Choosing N-representability conditions beyond P, Q and G: 8 electrons in 8 orbitals of azete with its C1–C4 bond stretched to 1.70 Å

Azete (C₃H₃N, SMILES C1=CN=C1, with its heavy atoms numbered from the left), with its C1–C4 bond stretched from 1.53 to 1.70 Å. Bond lengths in Å: C1–C2 1.33; N–C4 1.27. We keep 8 electrons in 8 localized RHF/6-31G* orbitals, and freeze the other 20. Filled in the mean field: 1 = σ(C1–C2), 2 = π(N–C4), 3 = σ(C1–C4), 4 = π(C1–C2). Empty: 5 = σ*(C1–C4), 6 = π*(N–C4), 7 = π*(C1–C2), 8 = σ*(C1–C2).

H = Σ h_pq E_pq + ½ Σ (pq|rs)(E_pq E_rs − δ_qr E_ps), where E_pq = a_p†a_q + b_p†b_q, and a and b annihilate up and down electrons. Our bounds are for this finite model, defined by these rounded integrals, with h_pq = h_qp, (pq|rs) = (qp|rs) = (rs|pq) and all others zero. Repulsion integrals under 10 were replaced by their mean field. All energies are in millihartree.
h11 = −4012, h22 = −2752, h33 = −3458, h44 = −3106, h55 = −2859, h66 = −2467, h77 = −2841, h88 = −2673, h13 = −226, h15 = −96, h18 = −90, h24 = −94, h26 = 97, h27 = 32, h35 = −160, h38 = −102, h47 = −112, h58 = −21, h67 = 68
(11|11) = 773, (11|22) = 280, (11|33) = 407, (11|44) = 529, (11|55) = 427, (11|66) = 274, (11|77) = 519, (11|88) = 685, (22|22) = 513, (22|33) = 353, (22|44) = 267, (22|55) = 361, (22|66) = 506, (22|77) = 272, (22|88) = 277, (33|33) = 624, (33|44) = 369, (33|55) = 581, (33|66) = 395, (33|77) = 373, (33|88) = 407, (44|44) = 466, (44|55) = 377, (44|66) = 263, (44|77) = 470, (44|88) = 507, (55|55) = 589, (55|66) = 403, (55|77) = 384, (55|88) = 430, (66|66) = 540, (66|77) = 267, (66|88) = 272, (77|77) = 502, (77|88) = 524, (88|88) = 665
(13|13) = 15, (14|14) = 70, (15|15) = 19, (17|17) = 24, (18|18) = 143, (23|23) = 11, (25|25) = 10, (26|26) = 153, (34|34) = 15, (35|35) = 155, (36|36) = 21, (37|37) = 16, (38|38) = 15, (45|45) = 12, (47|47) = 139, (48|48) = 29, (56|56) = 18, (57|57) = 15, (58|58) = 22, (78|78) = 40
(11|27) = −17, (11|35) = 94, (11|38) = 27, (11|58) = 15, (22|13) = 14, (22|15) = 15, (22|18) = −11, (22|26) = 48, (22|27) = 21, (22|35) = −72, (22|47) = −17, (22|58) = 16, (22|67) = 13, (33|13) = 33, (33|15) = 33, (33|18) = 61, (33|26) = −80, (33|38) = 15, (33|47) = 80, (33|58) = 18, (44|13) = 10, (44|27) = −15, (44|35) = 72, (44|38) = 16, (55|13) = 25, (55|15) = 26, (55|18) = 75, (55|26) = −79, (55|38) = 10, (55|47) = 87, (55|58) = 13, (66|13) = 13, (66|15) = 17, (66|27) = 22, (66|35) = −98, (66|58) = 17, (66|67) = 10, (77|26) = 10, (77|27) = −17, (77|35) = 79, (77|38) = 15, (77|47) = −11, (88|27) = −17, (88|35) = 100, (88|38) = 21, (88|58) = 10
(13|15) = 16, (13|38) = 11, (13|58) = 14, (14|34) = 12, (14|37) = 14, (14|57) = 11, (14|78) = 48, (15|38) = 12, (15|58) = 18, (17|48) = 26, (18|26) = −18, (18|35) = 42, (18|47) = 107, (23|36) = −15, (23|56) = 13, (24|47) = −10, (25|36) = 13, (25|56) = −12, (26|35) = 41, (26|47) = −28, (26|67) = 15, (27|35) = −11, (34|37) = 15, (34|45) = 12, (34|57) = 13, (35|47) = 46, (36|56) = −18, (37|45) = 12, (37|57) = 14, (38|58) = 16, (45|57) = 13

How cheaply can we bound the energy E of the lowest singlet to within 2? The variational 2-RDM (two-electron reduced density matrix) lower bound, or bootstrap, is a semidefinite program. Its unknowns are the one- and two-body moments (expectation values), and it minimizes ⟨H⟩ under conditions that the true state meets. The moments that it finds, the minimizer, need not be those of any state. They can be taken real, and averaged over spin rotations and the changes of orbitals' signs that leave H unchanged. We start with the sum rules ⟨N⟩ = 8, ⟨E_pq N⟩ = 8⟨E_pq⟩ and ⟨S²⟩ = 0, and with ⟨O†O⟩ ≥ 0 for every O that removes two electrons (the P condition), adds two (Q) or moves one (G). At each step we try further conditions, going on to larger ones, up to a limit, if none gains much. We shortlist them by their results, and from that list keep the cheapest that meets the target, or else the cheapest that gains at least half as much as the best.

For orbital 1, say, α1 = a1†a1, β1 = b1†b1, α1′ = 1 − α1, n1 = E11, m1 = 2 − n1, S1 is its spin, and z1, s1 and d1 project on zero, single and double occupation. A configuration lists the number of electrons in each orbital. The upper bound comes from a truncated configuration-interaction (CI) trial state, here multireference CISD (up to two electrons moved from 22220000, 20220200 or 22200020), at −15797.22. Its main configurations, with their weights rounded down, are 22220000 88.2%, 20220200 4.1%, 22200020 3.3%, 22022000 1.1%, 12210011 0.68%, 21121100 0.31%. We build several such states with the help of full CI, which is affordable here, and pick one with a small error. Full CI also guides the search, by showing how much is left to gain. Numbers are computed in floating point unless they are called proved. Proved bounds are rounded outwards. Unproved energies and gains can be off by 1 in their last digit, as we round them so that they add up. Working uses the printed numbers, an expectation value given without working uses the unrounded moments, and a 0 may be a small number rounded.

Step 1. P, Q and G give −15810.02, which leaves a gap of 12.80. We show a few of the moments, rounded, in units of 10⁻⁴. We mostly pick ones that differ a lot from the trial state's, or that a test below depends on.
moment | meaning | trial state | minimizer
d5 | σ*(C1–C4) doubly occupied | 125 | 193
d8 | σ*(C1–C2) doubly occupied | 29 | 45
m4 | holes in π(C1–C2) | 911 | 1189
n7 | electrons in π*(C1–C2) | 903 | 1146
S7·S8 | spin correlation of π*(C1–C2) and σ*(C1–C2) | −37 | −61
E53² | a pair from σ(C1–C4) to σ*(C1–C4) | −2157 | −2492
E34E75 | electrons from π(C1–C2) to σ(C1–C4) and from σ*(C1–C4) to π*(C1–C2) | −365 | −603
Against the trial state, the minimizer changes the terms of H that move no electrons by +26.8. Among the others, it saves most on moving a pair from σ(C1–C4) to σ*(C1–C4) (−5.2), then two electrons from σ(C1–C2) and π(C1–C2) to π*(C1–C2) and σ*(C1–C2) (−4.5), then an electron from π(N–C4) to π(C1–C2) (−4.2).
With K = n5 + n6 + n7 + n8 electrons excited, ⟨K(K − 1)⟩/⟨K⟩ would be 1 for double excitations alone. It is 1.11 in the trial state and 1.58 in the minimizer, whose excitations come in larger bunches.

Erdahl's T1 condition is ⟨O†O + OO†⟩ ≥ 0 for any sum O of products of three annihilators. The three-body terms cancel. T2 is like T1, but for products of a creator followed by two annihilators. The negative eigenvalues of the whole T1 matrix, over spin orbitals, add up to −3834 in those units, with most weight on products of the orbitals 356 (7%), 357 (5%), 256 (5%) and 246 (4%). Those of T2 add up to −17327, led by 2†35 (2%), 5†35 (2%), 6†26 (2%) and 3†35 (2%).

To find the numbered tests, we scan thousands of simple inequalities at the minimizer, and pick a few that it breaks, favouring short ones with a large estimated gain.

(1) This tests the amplitude for moving two electrons from π(C1–C2) and σ*(C1–C4) to σ(C1–C4) and π*(C1–C2) with the T2 operators u = b5†a3a5, v = b6†a3a6 and w = b7†a4a5, writing (u,v) for ⟨u†v + vu†⟩.
(u,u) = ⟨α3α5β5′ + α3′α5′β5⟩ = ⟨α5 − α3′α5 + α3′β5 − α5β5⟩ = 220 − 214 + 194 − 193 = 7
(v,v) = ⟨α3α6β6′ + α3′α6′β6⟩ = ⟨α6 − α3′α6 + α3′β6 − α6β6⟩ = 626 − 66 + 84 − 544 = 100
(w,w) = ⟨α4α5β7′ + α4′α5′β7⟩ = ⟨α5 − α4′α5 + α4′β7 − α5β7⟩ = 220 − 49 + 488 − 73 = 586
(u,v) = ⟨−a5†b6†b5a6⟩ = −19
(u,w) = ⟨−a3†b7†b5a4⟩ = 149
(v,w) = 0
For O = 5u + v − w, (O,O) = 25(7) + 100 + 586 + 10(−19) − 10(149) − 2(0) = −819, which is impossible. The trial state gives 276. Mixing in 819/1095 ≈ 75% of the trial state would repair it, so alone it can close at most that much of the gap.

(2) The spin of σ*(C1–C2) can't pair fully with σ(C1–C2) and π*(C1–C2) at once. They have spin j ≤ 1, and its product with a spin ½ is at least −(j + 1)/2. So S8·(S1 + S7) ≥ −s8.
⟨s8 + S1·S8 + S7·S8⟩ = 83 + (−46) + (−61) = −24, which is impossible. The trial state gives 7.8. So alone it can close at most 24/31.8 ≈ 75% of the gap.

T2′ extends T2 by letting each of its two squares add its own single annihilators, on any of the same orbitals, to O. Braces limit O to some orbitals. Three sets in braces give the orbitals for each of O's three factors. Doublet or quartet limits O to that spin. We can ask that a few orbitals have a positive reduced density matrix, with only the electron numbers and spins that the other orbitals can complete. Its higher moments are new unknowns, shared with any other condition on those orbitals.
A condition's cost is its number of Lagrange multipliers: one for an equation or inequality, and r(r + 1)/2 for each spin block with r rows, which makes 6304 for P, Q and G. Its least eigenvalue is that of its matrix at the current minimizer, in the moments' units, with a row for each distinct product of operators. Its gain is the rise in the bound when we add it and solve again. A density matrix has a row for each allowed state. Higher moments are chosen to make the least eigenvalue as large as possible, even where kept conditions share them.
To search for good orbitals for a type of condition, we estimate the gains of many choices, solve with up to three of the most promising, and list the best. Other candidates may just take the orbitals of a numbered test. In all we solve with 13 conditions, and list 9.
condition | cost | least eigenvalue | gain
(2) alone | 1 | – | 0.20
(1) alone | 1 | – | 0.42
T2′ on {3,6} | 81 | −17 | 0.04
density matrix of {1,7,8} | 105 | −1.5 | 0.36
(2) for every choice of orbitals | 168 | – | 0.29
T2 on {5,6,7}†{3,4}{5,6} | 378 | −33 | 0.47
density matrices of {1,4,8}, {1,7,8}, {2,3,5} and {3,5,6} | 420 | −2.8 | 0.76
quartet T2 on {3,4,5,6}†{2,5,6,7}{3,5,6,7} | 820 | −47 | 1.52
T1 on {3,5}{3,5,6,7}{2,3,4,5,6} | 925 | −67 | 2.38
We keep quartet T2 on {3,4,5,6}†{2,5,6,7}{3,5,6,7}, and the gap falls to 11.28.

Step 2.
moment | meaning | trial state | minimizer
d8 | σ*(C1–C2) doubly occupied | 29 | 48
m4 | holes in π(C1–C2) | 911 | 1180
n7 | electrons in π*(C1–C2) | 903 | 1141
m3n5 | holes in σ(C1–C4) times electrons in σ*(C1–C4) | 572 | 735
E81E74 | electrons from σ(C1–C2) to σ*(C1–C2) and from π(C1–C2) to π*(C1–C2) | −1447 | −1612
⟨K(K − 1)⟩/⟨K⟩ is 1.53, against 1.11 in the trial state.

The negative eigenvalues of T1 add up to −3202, led by 356 (6%), 248 (5%), 247 (5%) and 256 (4%). Those of T2 add up to −14129, led by 2†35 (2%), 2†26 (2%), 6†26 (2%) and 7†47 (2%).

(3) W = 3 S7·S8 − 5 S4·S8 vanishes unless σ*(C1–C2) has an unpaired electron. If only orbital 7 has one too, W ≥ −9/4, and if only 4 has, W ≥ −5/4. If both have, W is −½ in the quartet and −3 or 4 in the doublets. So W ≥ −3 s8.
⟨3 s8 + 3 S7·S8 − 5 S4·S8⟩ = 3(83) + 3(−61) − 5(28) = −74, which is impossible. The trial state gives 56. So alone it can close at most 74/130 ≈ 57% of the gap.

(4) X = α5 + β5 + α6 − α3′ − β3′ takes integer values, so X(X − 1) ≥ 0.
⟨½X(X − 1)⟩ = ⟨α3′ + β3′ + α3′β3′ − α3′α5 − β3′α5 − α3′β5 − β3′β5 − α3′α6 − β3′α6 + α5β5 + α5α6 + β5α6⟩ = 223 + 223 + 165 − 193 − 174 − 174 − 193 − 67 − 72 + 153 + 24 + 51 = −34, which is impossible. The trial state gives 9.2. So alone it can close at most 34/43.2 ≈ 79% of the gap.

We solve with 22 conditions, and list 12. From a long list like this one we also drop some at random, but never the best of all.
condition | cost | least eigenvalue | gain
(3) alone | 1 | – | 0.07
(4) alone | 1 | – | 0.09
(4) for every choice of orbitals | 168 | – | 0.10
density matrices of {1,3,7}, {1,7,8}, {2,3,5} and {3,5,6} | 420 | −2.4 | 0.66
quartet T2 on {2,3,4,7}†{2,5,6,7}{3,5,6,7} | 820 | −34 | 0.50
T1 on {3,5}{3,5,6,7}{2,3,4,5,6} | 925 | −33 | 0.91
density matrix of {1,3,5,8} | 945 | −0.66 | 1.05
T1 on {5,6}{3,5,6,7}{2,3,4,6,7} | 1008 | −28 | 1.09
density matrices of {1,3,5,8} and {3,4,5,7} | 1890 | −1.0 | 1.91
T1 on {1,4,5}{2,3,4}{4,6,7,8} | 2422 | −38 | 0.97
quartet T2 on {2,3,4,5,6}†{2,4,5,6}{3,4,5,6,7} | 2485 | −39 | 1.25
T1 on {2,3,4,5,6,7} | 2695 | −52 | 2.37
We keep the density matrices of {1,3,5,8} and {3,4,5,7}, and the gap falls to 9.37.

Step 3.
moment | meaning | trial state | minimizer
m4 | holes in π(C1–C2) | 911 | 1148
n7 | electrons in π*(C1–C2) | 903 | 1109
z1 | σ(C1–C2) empty | 28 | 44
S1·S7 | spin correlation of σ(C1–C2) and π*(C1–C2) | 18 | 30
E42 | an electron from π(N–C4) to π(C1–C2) | 245 | 443
⟨K(K − 1)⟩/⟨K⟩ is 1.45, against 1.11 in the trial state.

The negative eigenvalues of T1 add up to −2662, led by 356 (10%), 248 (8%), 247 (5%) and 246 (5%).

(5) The spin of π*(C1–C2) can couple to σ(C1–C2) only while that holds one electron, and S1·S7 is −¾ in a singlet and ¼ in a triplet. So S1·S7 ≤ ¼ s1.
⟨¼ s1 − S1·S7⟩ = ¼(88) − 30 = −8, which is impossible. The trial state gives 3.8. So alone it can close at most 8/11.8 ≈ 68% of the gap.

We solve with 8 conditions, and list 6.
condition | cost | least eigenvalue | gain
(5) alone | 1 | – | 0.03
(5) for every choice of orbitals | 56 | – | 0.05
density matrices of all pairs | 420 | −3.9 | 0.05
density matrices of {1,6,8}, {1,7,8}, {2,3,5} and {3,5,6} | 420 | −2.6 | 0.60
T1 on {2,3,4,5,6,7} | 2695 | −58 | 2.01
T1 on {2,3,4}{5,6,7,8}{1,2,3,4,6,7} | 5436 | −52 | 2.16
We keep T1 on {2,3,4,5,6,7}, and the gap falls to 7.36.

Step 4.
moment | meaning | trial state | minimizer
m4 | holes in π(C1–C2) | 911 | 1099
n7 | electrons in π*(C1–C2) | 903 | 1068
z1 | σ(C1–C2) empty | 28 | 43
S7·S8 | spin correlation of π*(C1–C2) and σ*(C1–C2) | −37 | −59
E71E84 | electrons from σ(C1–C2) to π*(C1–C2) and from π(C1–C2) to σ*(C1–C2) | 9 | −176
Against the trial state, the minimizer changes the terms of H that move no electrons by +18.6. Among the others, it saves most on moving two electrons from σ(C1–C2) and π(C1–C2) to π*(C1–C2) and σ*(C1–C2) (−3.8), then an electron from π(N–C4) to π(C1–C2) (−2.8), then an electron from π*(N–C4) to π*(C1–C2) (−2.6).
⟨K(K − 1)⟩/⟨K⟩ is 1.43, against 1.11 in the trial state.

The negative eigenvalues of T1 add up to −1259, led by 148 (6%), 178 (6%), 147 (4%) and 478 (4%). Those of T2 add up to −6014, led by 6†26 (2%), 2†26 (2%), 7†18 (2%) and 4†17 (2%).

(6) W = S1·S4 − 3 S1·S7 vanishes unless σ(C1–C2) has an unpaired electron. If only orbital 4 has one too, W ≥ −¾, and if only 7 has, W ≥ −¾. If both have, W is −½ in the quartet and ½ ± ½√13 in the doublets. So, rounding down, W ≥ −(11/8) s1.
⟨(11/8) s1 + S1·S4 − 3 S1·S7⟩ = (11/8)(89) + (−54) − 3(31) ≈ −24.6, which is impossible. The trial state gives 29.7. So alone it can close at most 24.6/54.3 ≈ 45% of the gap.

(7) This tests the spins and occupations of σ(C1–C2), π*(C1–C2) and σ*(C1–C2) with the T2 operators u = b8†a7a8, v = b1†a1a7 and w = b7†a3a8.
(u,u) = ⟨α7α8β8′ + α7′α8′β8⟩ = ⟨β8 + α7α8 − α7β8 − α8β8⟩ = 86 + 15 − 55 − 43 = 3
(v,v) = ⟨α1β1′α7 + α1′β1α7′⟩ = ⟨α1′ − α1′β1′ − α1′α7 + β1′α7⟩ = 88 − 43 − 27 + 47 = 65
(w,w) = ⟨α3β7′α8 + α3′β7α8′⟩ = ⟨α8 + α3′β7 − α3′α8 − β7α8⟩ = 86 + 39 − 19 − 55 = 51
(u,v) = ⟨a1†b8†b1a8⟩ = 29
(u,w) = ⟨−a7†b7†b8a3⟩ = −10
(v,w) = 0
For O = 9u − 4v + w, (O,O) = 81(3) + 16(65) + 51 − 72(29) + 18(−10) − 8(0) = −934, which is impossible. The trial state gives 456.

We solve with 12 conditions, and list 9.
condition | cost | least eigenvalue | gain
(6) alone | 1 | – | 0.02
density matrix of {1,4,7} | 105 | −1.1 | 0.04
T2 on {1,7,8}†{1,8}{3,7} | 378 | −10 | 0.19
density matrices of all pairs | 420 | −4.5 | 0.05
density matrix of {1,5,7,8} | 945 | −0.29 | 0.87
T1 on {4,5,8}{1,3,5,7}{1,4,7,8} | 1786 | −14 | 0.52
T1 on {1,3,4,5,7,8} | 2695 | −14 | 0.78
T2′ on {1,8}†{3,4,6,7,8}{1,2,3,4,5,7,8} | 9025 | −25 | 1.06
all of T1 | 15792 | −35 | 2.24
We keep all of T1, and the gap falls to 5.12.

Step 5.
moment | meaning | trial state | minimizer
m2n7 | holes in π(N–C4) times electrons in π*(C1–C2) | 139 | 307
m4n6 | holes in π(C1–C2) times electrons in π*(N–C4) | 159 | 339
n6n7 | electrons in π*(N–C4) times electrons in π*(C1–C2) | 116 | 284
E53² | a pair from σ(C1–C4) to σ*(C1–C4) | −2157 | −2288
E81E74 | electrons from σ(C1–C2) to σ*(C1–C2) and from π(C1–C2) to π*(C1–C2) | −1447 | −1557
⟨K(K − 1)⟩/⟨K⟩ is 1.38, against 1.11 in the trial state.

The negative eigenvalues of T2 add up to −1039, led by 6†26 (6%), 2†26 (6%), 7†47 (4%) and 4†47 (3%).

condition | cost | least eigenvalue | gain
density matrices of all pairs | 420 | 0.45 | 0.00
quartet T2 on {1,4,5,6,7,8} | 4095 | −2.4 | 0.05
T2′ on {2,3,4,5,6,7} | 30201 | −46 | 0.87
T2 on {1,2,3,4,5,6,7}†{2,3,4,5,6,7}{2,3,4,5,6,7} | 37443 | −30 | 0.63
T2 on {1,2,3,4,5,6,7,8}†{1,2,4,5,6,7,8}{1,2,4,5,6,7,8} | 91224 | −30 | 0.90
We keep T2′ on {2,3,4,5,6,7}, and the gap falls to 4.25.

In one more step we solve with 3 conditions, but the one that we would keep narrows the gap by only 4%. We stop without it.

These five additions cost 51398, and fall short of the target. Leaving out each addition in turn would lose 0.00, 0.08, 0.00, 1.63 and 0.87. For comparison, P, Q and G would leave 5.20 with all of T1 at a cost of 15792, or 1.97 with all of T2′ at a cost of 164856.

For the conditions that we kept, the Lagrange multipliers write H as a constant plus terms with nonnegative expectation values (a sum-of-squares certificate, too long to print). Rounding them and the trial state, checking in exact arithmetic and rounding the result outwards proves −15801.47 ≤ E ≤ −15797.21.
Evaluating the certificate in the trial state shows where the remaining gap is, rounded so as to add up: 0.11 in P, 0.11 in Q, 2.29 in G, 0.14 in the density matrices of {1,3,5,8} and {3,4,5,7}, 0.93 in all of T1 and 0.67 in T2′ on {2,3,4,5,6,7}. The other conditions have under 0.01 each. Full CI gives −15798.74, so 1.52 of the gap is the trial state's own error.